An image state above a dielectric film

A film of thickness d = 2 and permittivity 1.5 lies on a substrate of permittivity 4.5, so v = 0.05/z + 0.12Σ (−0.1)ⁿ⁻¹/(z + 2n) over n ≥ 1. In atomic units H = −½ d²/dz² + V on the continuum z > 0, with a hard wall at 0 and V = −v. Enclose E, the lowest level.

Bounds are rounded outwards (lower ones down, upper ones up), and coefficients so as to raise the parabola; even an exact value may get a small safety margin. Gaps and percentages come from the printed numbers.

Near 0, v ≈ 0.05/z + 0.05719, and far out v ≈ (7/44)/z − (24/121)/z². Since V ≥ −(7/44)/z, the Coulomb level with no nodes, n = 1, gives E ≥ −(7/44)²/(2·1²) = −49/3872. V is concave in z², so it lies below the parabola −0.01354 + 0.00001682z² that touches at z = 16. Its frequency is ω = √0.00003364, so E ≤ −0.01354 + 1.5ω ≤ −0.00483.

The positive function ψ = z (z + 2.4)^(0.1944) exp(−0.131z) has
  Hψ/ψ = V − 0.0085805 + 0.05/z + 0.1064664/(z + 2.4) + 0.07830432/(z + 2.4)².
Interval arithmetic shows that this exceeds −0.00873 everywhere, so by Barta's theorem E does too.
Some values, each from the unrounded v:
z | z·v | V | parabola | Hψ/ψ
0.4 | 0.0690 | −0.172 | −0.0135 | −0.00802
1 | 0.0878 | −0.0878 | −0.0135 | −0.00825
3 | 0.117 | −0.0391 | −0.0134 | −0.00859
6 | 0.133 | −0.0222 | −0.0129 | −0.00869
9 | 0.141 | −0.0156 | −0.0122 | −0.00870
10 | 0.142 | −0.0142 | −0.0119 | −0.00870
20 | 0.150 | −0.00750 | −0.00681 | −0.00867
30 | 0.153 | −0.00509 | 0.00160 | −0.00865
60 | 0.156 | −0.00260 | 0.0470 | −0.00862

Temple's E ≥ ⟨H⟩ − variance/(ρ − ⟨H⟩) needs a floor ρ under all but one level. Counting nodes in a staircase below V gives ρ = −0.00265. The trial φ = z (1 + 0.13z)exp(−0.18z) has Hφ = z (0.0241 − 0.002106z)exp(−0.18z) + (V + 0.05/z)φ, so ⟨H⟩ ≈ 0.007683 − 0.016276 = −0.008593, the first term being kinetic, with variance 1.66e-6. Subtracting 1.66e-6/0.00594 gives E ≥ −0.00888.

Lehmann's and Ritz's bounds from z (1 + (α − 0.05)z)exp(−αz), with a geometric sequence of α chosen afresh in each row. The moments (uncertified) are Ritz's, and the variance is that of the mixture with the highest Temple bound. Gaps are relative to the binding at the best upper bound.
functions | first α | ratio | ⟨z⟩ | ⟨v⟩ | variance | lower | upper | gap/binding | seconds, given the α
1 | 0.18 | – | 11.4 | 0.0163 | 1.7e-6 | −0.00888 | −0.00859 | 0.033 | 0.01
2 | 0.15 | 2 | 12.6 | 0.0153 | 9.8e-8 | −0.008691 | −0.008674 | 0.0020 | 0.01
3 | 0.15 | 2 | 12.7 | 0.0153 | 2.1e-8 | −0.0086772 | −0.0086743 | 3.3e-4 | 0.02
5 | 0.08 | 2 | 12.6 | 0.0153 | 9.4e-9 | −0.00867480 | −0.00867435 | 5.2e-5 | 0.02
8 | 0.1 | 1.5 | 12.6 | 0.0153 | 2.0e-10 | −0.0086746930 | −0.0086746900 | 3.5e-7 | 0.03

So −0.0086746930 ≤ E ≤ −0.0086746900. Half of the variance comes from z < 6.4 with one function, and from z < 45 with 8. Relative to the binding energy, the earlier lower bounds fall short of the best upper one by 46% (Coulomb) and 0.64% (Barta). The state is bound by about 236 meV, 0.67 nm above the wall on average.

Varying d:
d | parabola | lower | upper
0.7 | −0.0053 | −0.0105325 | −0.0105320
1.4 | −0.00504 | −0.0093742 | −0.0093741
2 | −0.00483 | −0.0086747 | −0.0086746
2.8 | −0.00461 | −0.0079707 | −0.0079706
5.6 | −0.00402 | −0.0064700 | −0.0064699